Boundary terms in a cluster bound for the attractive Hubbard model on a two-dimensional net with four-rings, 8-rings and four sites per cell at n = 1

Spin-½ electrons move on an infinite two-dimensional lattice with sites A, B, C and D in each cell. Each cell's bonds, with the far end's cell offset in brackets, are of four types:
  α: A–C, A–D
  β: B–C, B–D
  γ: C–D(0,1)
  δ: B–B(1,1)
Coordination numbers are 2 for A, 4 for B, and 3 for C and D.

  H = −Σ_bonds t T_ij + Σ_sites (U/2) q_i²,

with T_ij = Σ_σ (c†_iσ c_jσ + h.c.) and q_i = n_i − 1. Here t = 1 and U = −3. There is n = 1 electron per site, and e is the ground-state energy per site.

Take the cluster A00 B00 C00 D00 D01 B11, with sites numbered 1 to 6 in that order. Sites are named by position, so B10 is site B of cell (1,0). Which equalities between the means of equivalent operators raise its lower bound on e most, starting from equal weights?

Bounds are rounded outwards (lower ones down, upper ones up). Gaps and percentages come from the printed numbers.

Averaging a ground state over the lattice's symmetries keeps its energy and gives equivalent terms equal means. The equivalent sites are C ~ D. So if a cluster operator h has the same total coefficient, for each type of term, as one cell of H, then 4e = ⟨h⟩, which is at least the lowest level λ of h over all sectors of particle number and Sᶻ. Particle–hole symmetry makes a chemical potential unnecessary. A cluster's means refer to the lowest state of h, or to a mixture if there are several. The cluster has the bonds α 13 14, β 23 24, γ 35, δ 26. Equal weights give
  h = −(T_13 + T_14 + T_23 + T_24 + T_26 + T_35) − 1.5 q_1² − 0.75(q_2² + q_6²) − (q_3² + q_4² + q_5²),
and e ≥ −2.6982. The largest sector has 400 states. Some of the means that should agree are (uncertified)
  q_2² 0.619, q_6² 0.683;
  q_3² 0.656, q_4² 0.697, q_5² 0.720;
  T_13 0.691, T_14 1.381;
  T_23 0.606, T_24 0.757.

Upper bounds come from trial states. Uncorrelated sites, filled at random so as to minimize just the on-site terms, have energy −1.5. A BCS state (on-site pair amplitudes up to 0.36) gives e ≤ −2.2793. Separate strips holding 11/12 of the bonds, in matrix-product states of bond dimension 120, give e ≤ −2.2879. A gap is the distance from a lower bound to −2.2879, relative to the energy −1.5 + 2.2879 = 0.7879 gained over the uncorrelated sites.

If operators F and G are equivalent in the lattice, a multiple of F − G may be added to h, and the best one forces ⟨F⟩ = ⟨G⟩. We write X_ij = Σ_σ (c†_iσ c_jσ + h.c.)(n_i,−σ − ½), Y_ij = Σ_σ (c†_iσ c_jσ + h.c.)(n_i,−σ − n_j,−σ)² and R_kij = c†_k↑ c†_k↓ (c_i↓ c_j↑ + c_j↓ c_i↑) + h.c. For the five types of operator whose means disagree most, among simple ones on up to three orbitals, imposing just the most violated relation gives
  Y_14 − Y_13, with mean 0.722: e ≥ −2.6742;
  T_14 − T_13, with mean 0.690: e ≥ −2.6751;
  q_6² T_14 − q_6² T_13, with mean 0.454: e ≥ −2.6798;
  q_2² T_14 − q_2² T_13, with mean 0.431: e ≥ −2.6777;
  q_3² T_14 − q_4² T_13, with mean 0.428: e ≥ −2.6859.
Each step below makes such trials and keeps the best, reoptimizing all coefficients. An arrow is a translation, and ~ another symmetry.
step | F | G | their sites | ⟨F⟩, ⟨G⟩ before | both after | lower bound | its rise as a share of the starting gap
1 | Y_14 | Y_13 | A00 D00 ~ A00 C00 | 1.172, 0.450 | 0.781 | −2.6742 | 5.8%
2 | q_4² T_26 | q_3² T_26 | D00 B00 B11 ~ C00 B00 B11 | 1.199, 1.013 | 1.041 | −2.6648 | 2.3%
3 | T_24 | T_23 | B00 D00 ~ B00 C00 | 0.997, 0.531 | 0.732 | −2.6491 | 3.8%
4 | q_5² | q_3² | D01 ~ C00 | 0.752, 0.663 | 0.669 | −2.6401 | 2.2%
5 | q_6² | q_2² | B11 → B00 | 0.687, 0.617 | 0.631 | −2.6334 | 1.6%
6 | R_136 | R_146 | A00 C00 B11 ~ A00 D00 B11 | −0.327, −0.457 | −0.384 | −2.6304 | 0.7%
7 | q_1 T_46 | q_1 T_36 | A00 D00 B11 ~ A00 C00 B11 | 0.406, 0.365 | 0.384 | −2.6301 | 0.1%
8 | X_64 | X_63 | B11 D00 ~ B11 C00 | 0.018, −0.007 | 0.005 | −2.6298 | 0.1%
9 | q_2² q_4² | q_2² q_3² | B00 D00 ~ B00 C00 | 0.442, 0.428 | 0.431 | −2.6292 | 0.1%
10 | q_4² T_23 | q_3² T_24 | D00 B00 C00 ~ C00 B00 D00 | 0.463, 0.448 | 0.453 | −2.6289 | 0.1%
11 | T_14 | T_13 | A00 D00 ~ A00 C00 | 1.114, 1.103 | 1.108 | −2.6287 | 0.05%
12 | R_312 | R_412 | C00 A00 B00 ~ D00 A00 B00 | 0.204, 0.199 | 0.202 | −2.6287 | 0%

At step 4 the largest mismatch, 0.108 between q_1 T_46 and q_1 T_36, would have gained 0.0016, against 0.0090 for the one kept. Steps 1, 2, 6, 7, 8, 9, 10 and 12 bring in operators that h did not contain. Rounded to three decimals, the final certificate adds to h
  0.159(Y_14 − Y_13) + 0.229(q_4² T_26 − q_3² T_26) + 0.349(T_24 − T_23) + 0.743(q_5² − q_3²) + 0.799(q_6² − q_2²) + 0.15(R_136 − R_146) + 0.058(q_1 T_46 − q_1 T_36) + 0.107(X_64 − X_63) + 0.296(q_2² q_4² − q_2² q_3²) + 0.128(q_4² T_23 − q_3² T_24) + 0.224(T_14 − T_13) + 0.048(R_312 − R_412).
With 0, 1, 2, … electrons the lowest levels are about −6.00, −7.05, −8.95, −9.46, −10.17, −10.25, −10.515, −10.25, −10.17, −9.46, −8.95, −7.05, −6.00. The proved minimum gives e ≥ −10.5147/4 ≥ −2.6287.

Optimizing the weights of H's terms imposes 5 relations and gives −2.6326. Whole families, with S_i the spin at i, P_ij = c†_i↑ c†_i↓ c_j↓ c_j↑ + h.c. and S_ij = ½ c†_i σ c_j + h.c. (σ being the Pauli matrices), add to that:
family | more relations | lower bound | share of that gap closed
+ R_kij | 4 | −2.6289 | 1.1%
+ q_k T_ij | 4 | −2.6290 | 1.0%
+ S_k·S_ij | 4 | −2.6293 | 1.0%
+ q_k² S_i·S_j | 12 | −2.6293 | 1.0%
+ S_i·S_j | 3 | −2.6298 | 0.8%
+ X_ij | 3 | −2.6302 | 0.7%
+ q_k² T_ij | 8 | −2.6305 | 0.6%
+ P_ij | 3 | −2.6309 | 0.5%
+ q_i q_j | 3 | −2.6315 | 0.3%
+ q_i² q_j² | 3 | −2.6324 | 0.1%
+ the families on up to two orbitals together | 17 | −2.6286 | 1.2%
+ the families on up to three orbitals together | 49 | −2.6286 | 1.2%
The first eight families' largest mismatches at the optimized weights are R_136 −0.333 against R_146 −0.454; q_1 T_46 0.454 against q_1 T_36 0.333; S_3·S_12 −0.114 against S_4·S_12 −0.140; q_1² S_3·S_6 −0.013 against q_1² S_4·S_6 −0.032; S_3·S_6 −0.007 against S_4·S_6 −0.028; X_36 −0.033 against X_46 −0.105; q_4² T_16 −0.497 against q_3² T_16 −0.539; P_14 0.352 against P_13 0.295.
The family Y_ij, with two relations, gains next to nothing alone and has no row. The last row took 0.5 s from a warm start, and the twelve chosen relations reach 99.9% of its gain over their starting point.

The gap 0.3407 of the best bound splits among the terms of H by the difference of their uncertified means:
term | coefficient per site | mean in the bound | in the best trial state | part of the gap
q_i² on A | −0.375 | 0.69698 | 0.76719 | −0.026
q_i² on B | −0.375 | 0.63007 | 0.71716 | −0.033
q_i² on C and D | −0.75 | 0.67204 | 0.71269 | −0.030
T_ij on α bonds | −0.5 | 1.10825 | 0.93047 | 0.089
T_ij on β bonds | −0.5 | 0.66436 | 0.67185 | −0.004
T_ij on γ bonds | −0.25 | 1.29146 | 0.97481 | 0.079
T_ij on δ bonds | −0.25 | 1.67083 | 0.60782 | 0.266

Result: −2.6286 ≤ e ≤ −2.2879, a gap of 43%. The lower bound comes from adding the families on up to two orbitals together, by a separate certificate that is not shown. The best mean-field energy found, −2.2793, is too high by 0.0086 to 0.3493.